The three lowest ³D levels of Ar¹⁴⁺, by Lehmann's method

Ar¹⁴⁺ has four electrons around a clamped point nucleus of charge Z = 18. In the continuum, H = Σᵢ(pᵢ²/2 − 18/rᵢ) + Σᵢ<ⱼ 1/rᵢⱼ hartree. The sector ³D has spin 1, L = 2 and even parity, with multiplets at E₁ ≤ E₂ ≤ …. Enclose E₁, E₂ and E₃.

Bounds and ranges are rounded outwards (lower ends down, upper ends up), with c and η rounded up. Gaps and the last table's ranges come from the printed numbers.

For a large nuclear charge Z, first-order perturbation theory gives:
order as Z → ∞ | configuration | energy | at Z = 18
1 | 98.2% 1s²2s3d and 1.8% 1s²2p3p | −(85/72)Z² + 1.3399Z | −358.38
2 | 98.2% 1s²2p3p and 1.8% 1s²2s3d | −(85/72)Z² + 1.3922Z | −357.44
3 | 99.7% 1s²2s4d, 0.3% 1s²2p4p and traces of others | −(37/32)Z² + 1.2043Z | −352.95
4 | 99.7% 1s²2p4p, 0.3% 1s²2s4d and traces of others | −(37/32)Z² + 1.2675Z | −351.81
In a separate CI at Z = 18, the l occupations of E₄ don't match the leading configuration in that place.

Lehmann's method needs a proved count of the ³D levels below some ρ. Bazley's inequality 1/r₁₂ ≥ P(P r₁₂ P)⁻¹P gives solvable Hamiltonians below H, where P projects on pairs from a set of hydrogenic and compact Slater-type orbitals. All omitted orbitals of each l are lowered to the first of them (marked ≥) and feel no repulsion, so the lowest state that uses one is infinitely degenerate, and caps every bound.
orbitals | states | cap (core + omitted orbitals) | E₁ ≥ | E₂ ≥ | E₃ ≥ | E₄ ≥
no repulsion | – | – | −382.5 | −382.5 | −374.625 | −374.625
1s–2s, 2p–4p, 3d–4d, 4f | 1080 | ²S + ≥5d at −356.611 | −363.113 | −362.306 | −357.490 | −356.611
1s–2s, 2p–4p, 3d–4d, 4f + 5 compact | 6174 | ²S + ≥5d at −353.713 | −360.208 | −359.359 | −354.592 | −353.713
1s–2s, 2p–4p, 3d–4d, 4f + 9 compact | 20113 | ²S + ≥5d at −353.442 | −359.910 | −358.987 | −354.311 | −353.442
1s–2s, 2p–4p, 3d–4d, 4f + 14 compact | 54288 | ²S + ≥5d at −353.256 | −359.688 | −358.790 | −354.111 | −353.256

From above, 500 Gaussians exp(−Σ aᵢⱼ rᵢ·rⱼ) times (uₓ + iu_y)(vₓ + iv_y), with u and v linear in the rᵢ, projected on ³D, give E₁ ≤ −359.2169, E₂ ≤ −358.3409 and E₃ ≤ −353.610. E₁ and E₂ are at least 0.42 apart; E₂ and E₃ are at least 4.2 apart; E₃ and E₄ are at least 0.35 apart. So exactly three levels lie below ρ = −353.256.

If (H − x)(H − ρ)/(H + c) is negative on a j-dimensional trial space, with H + c > 0, at least j levels lie between x and ρ. For normalized Ritz vectors ψᵢ with values Uᵢ, the inverse is needed only on Rᵢ = (H − Uᵢ)ψᵢ, and only from above (Goerisch). Split H into kinetic and potential energy, T + V. In this sector H ≥ −359.688, so a dilation gives 0.88T + V ≥ −359.688/0.88. Hence H + c ≥ 0.12(T + 40) for c = 413.6 ≥ 0.12 × 40 + 359.688/0.88. Heat kernels then give a matrix η ≥ ⟨Rᵢ,(T + 40)⁻¹Rⱼ⟩. As (ρ + c)/0.12 ≤ 503, level i loses about 503ηᵢᵢ/(ρ − Uᵢ) while that is well below the spacings. Otherwise a higher vector's loss can drag down the levels beneath it. The proved bounds solve the whole 3×3 problem, in ball arithmetic.
25 Gaussians (4.9 s): U = −358.726, −357.702, −353.043. The last isn't below ρ, so this count gives no lower bound.
70 Gaussians (20 s):
  U₁ = −359.158, ‖R₁‖² = 7930, η₁₁ = 0.0464, proved E₁ ≥ −392.2
  U₂ = −358.259, ‖R₂‖² = 7770, η₂₂ = 0.0618, proved E₂ ≥ −363.85
  U₃ = −353.526, ‖R₃‖² = 8080, η₃₃ = 0.0580, proved E₃ ≥ −362.72
200 Gaussians (120 s):
  U₁ = −359.212, ‖R₁‖² = 2830, η₁₁ = 0.00409, proved E₁ ≥ −360.60
  U₂ = −358.334, ‖R₂‖² = 3150, η₂₂ = 0.00612, proved E₂ ≥ −359.46
  U₃ = −353.605, ‖R₃‖² = 2840, η₃₃ = 0.00541, proved E₃ ≥ −358.94
500 Gaussians (750 s):
  U₁ = −359.2169, ‖R₁‖² = 1120, loss ≈ 503 × 4.65×10⁻⁴/5.96 = 0.039, proved E₁ ≥ −359.2566
  U₂ = −358.3409, ‖R₂‖² = 968, loss ≈ 503 × 5.98×10⁻⁴/5.08 = 0.059, proved E₂ ≥ −358.4001
  U₃ = −353.610, ‖R₃‖² = 1140, loss ≈ 503 × 6.75×10⁻⁴/0.354 = 0.96, proved E₃ ≥ −354.551

Lower bounds with 500 Gaussians, and gaps relative to binding energies of about 12.7, 11.8 and 7.11:
method | E₁ | E₂ | E₃
comparison Hamiltonian | −359.688 (3.7%) | −358.790 (3.8%) | −354.111 (7.0%)
Lehmann without the weight 1/(H + c) | −3577 (25000%) | −552 (1600%) | −544 (2700%)
one vector, ρ = the next comparison level | −359.684 (3.7%) | −358.4110 (0.59%) | −354.551 (13%)
one vector, ρ = the bound just proved for the level above | −359.474 (2.0%) | −358.4184 (0.66%) | −354.551 (13%)
all three vectors together | −359.2566 (0.31%) | −358.4001 (0.50%) | −354.551 (13%)
For E₁, moving ρ from −358.790 to −353.256 by including the higher vectors narrows the gap by a factor of 12.

The ³D continuum starts at the lowest ²S level of Ar¹⁵⁺, which a separate calculation puts in [−346.500, −346.498]. The best enclosures follow, with each binding energy also written as 112.5/ν². The last two columns are the trial states', and uncertified.
i | Eᵢ | Eᵢ − E₁ | binding | ν | ⟨Σrᵢ⟩ | repulsion
1 | [−359.2566, −359.2169] | 0 | [12.716, 12.759] | [2.9693, 2.9745] | 1.22 | 22.44
2 | [−358.4001, −358.3409] | [0.816, 0.916] | [11.840, 11.903] | [3.0743, 3.0825] | 1.28 | 23.25
3 | [−354.111, −353.610] | [5.10, 5.65] | [7.11, 7.62] | [3.84, 3.98] | 1.91 | 20.35